The magnetization curve of the spin-1 Heisenberg dimerized J₁–J₂ chain

Each cell n ∈ ℤ has spins aₙ and bₙ of length 1 (ħ = 1), and

H = H₀ − h Sᶻ_total, with H₀ = Σₙ [aₙ·bₙ + 0.5 bₙ·aₙ₊₁ + 2 (aₙ·aₙ₊₁ + bₙ·bₙ₊₁)].

Bound M, the ground state's Sᶻ per cell, for h ≥ 0.

Bounds on energies, M and h are rounded outwards (lower ones down, upper ones up). Widths come from the printed bounds.

Let e(h) be the ground-state energy per cell. At h = 7, the translates of

K = 0.25 a₁·b₁ + 0.75 a₂·b₂ + 0.5 b₁·a₂ + 1.5 a₁·a₂ + 0.5 a₂·a₃ + 2 b₁·b₂ − 2.5 aᶻ₁ − 4 aᶻ₂ − 0.5 aᶻ₃ − 3.5 bᶻ₁ − 3.5 bᶻ₂

add up to H. The lowest sectors of K begin at −10.092 for total Sᶻ = 1 (45 states), −10.413 for 2 (30), −10.473 for 3 (15) and −9.882 for 4 (5). So e(7) ≥ −10.473.

Below, L ≤ e comes in the same way from clusters of up to six spins, with the best added operator that cancels between translates. These are separate certificates, which are not printed, and L(7) = −10.107 improves on the bound from K. A matrix-product state with ⟨H₀⟩ ≤ ε and magnetization m (both rounded safely) gives e ≤ U = ε − hm, rounded up. Reversing all spins shows that M ≥ 0 for h > 0. A ground state at h is a trial state at h′, so (h′ − h)M ≤ U(h) − L(h′), and the best h′ on each side gives the last column. A cluster certificate proves M = 2 for h > 10.001.

h | ε | m | U | L | proved M
0 | −5.9168 | 0 | −5.9168 | −6.271 | within ±0.28
1 | −5.8517 | 0.1136 | −5.9653 | −6.3 | 0 to 0.44
2 | −5.6084 | 0.2747 | −6.1578 | −6.457 | 0 to 0.65
3 | −5.1717 | 0.4491 | −6.519 | −6.839 | 0.10 to 0.80
4 | −4.5312 | 0.6319 | −7.0588 | −7.44 | 0.30 to 0.99
5 | −3.6699 | 0.8231 | −7.7854 | −8.11 | 0.47 to 1.17
6 | −2.5747 | 1.0221 | −8.7073 | −9.02 | 0.63 to 1.37
7 | −1.247 | 1.2263 | −9.8311 | −10.107 | 0.86 to 1.51
8 | 0.3161 | 1.4347 | −11.1615 | −11.441 | 1.07 to 1.67
9 | 2.2273 | 1.6593 | −12.7064 | −12.834 | 1.29 to 1.80
10 | 5.50001 | 2 | −14.49999 | −14.50001 | 1.66 to 2
11 | 5.5 | 2 | −16.5 | −16.5 | 2

The trial magnetization rises at every step of this grid until it saturates.

At h = 5, the rows 3 and 7 give (−6.839 + 7.7854)/2 ≤ M ≤ (−7.7854 + 10.107)/2. That interval depends on the cluster (a run of sites in the order a₁, b₁, a₂, …) as follows. The row a₁…a₃ beats the −10.473 of K on the same cluster, because K has only simple weights and no other added operator.

best of up to three clusters of each length, by the sum of both L | L(3) | L(7) | M(5) | width, as a part of saturation | time
a₁…b₂ | −8.1 | −10.728 | 0 to 1.48 | 74% | 0.2 s
a₁…a₃ | −7.499 | −10.429 | 0.14 to 1.33 | 60% | 0.5 s
first table (up to 6 spins) | −6.839 | −10.107 | 0.47 to 1.17 | 35% | 2 s

The rounded table can't prove an exactly flat plateau, but it limits how wide one can be. A state of magnetization M has ⟨H₀⟩ ≥ L + hM for every row of the first table. To be a ground state it must lie at or below every trial energy, which is possible only between the fields listed here for chosen values of M.

M | ⟨H₀⟩ ≥ | lowest h | highest h
0 | −6.271 | 0 | (−5.6084 + 6.271)/0.2747 ≤ 2.42
1 | −3.02 | (−3.02 + 4.5312)/(1 − 0.6319) ≥ 4.10 | (0.3161 + 3.02)/(1.4347 − 1) ≤ 7.68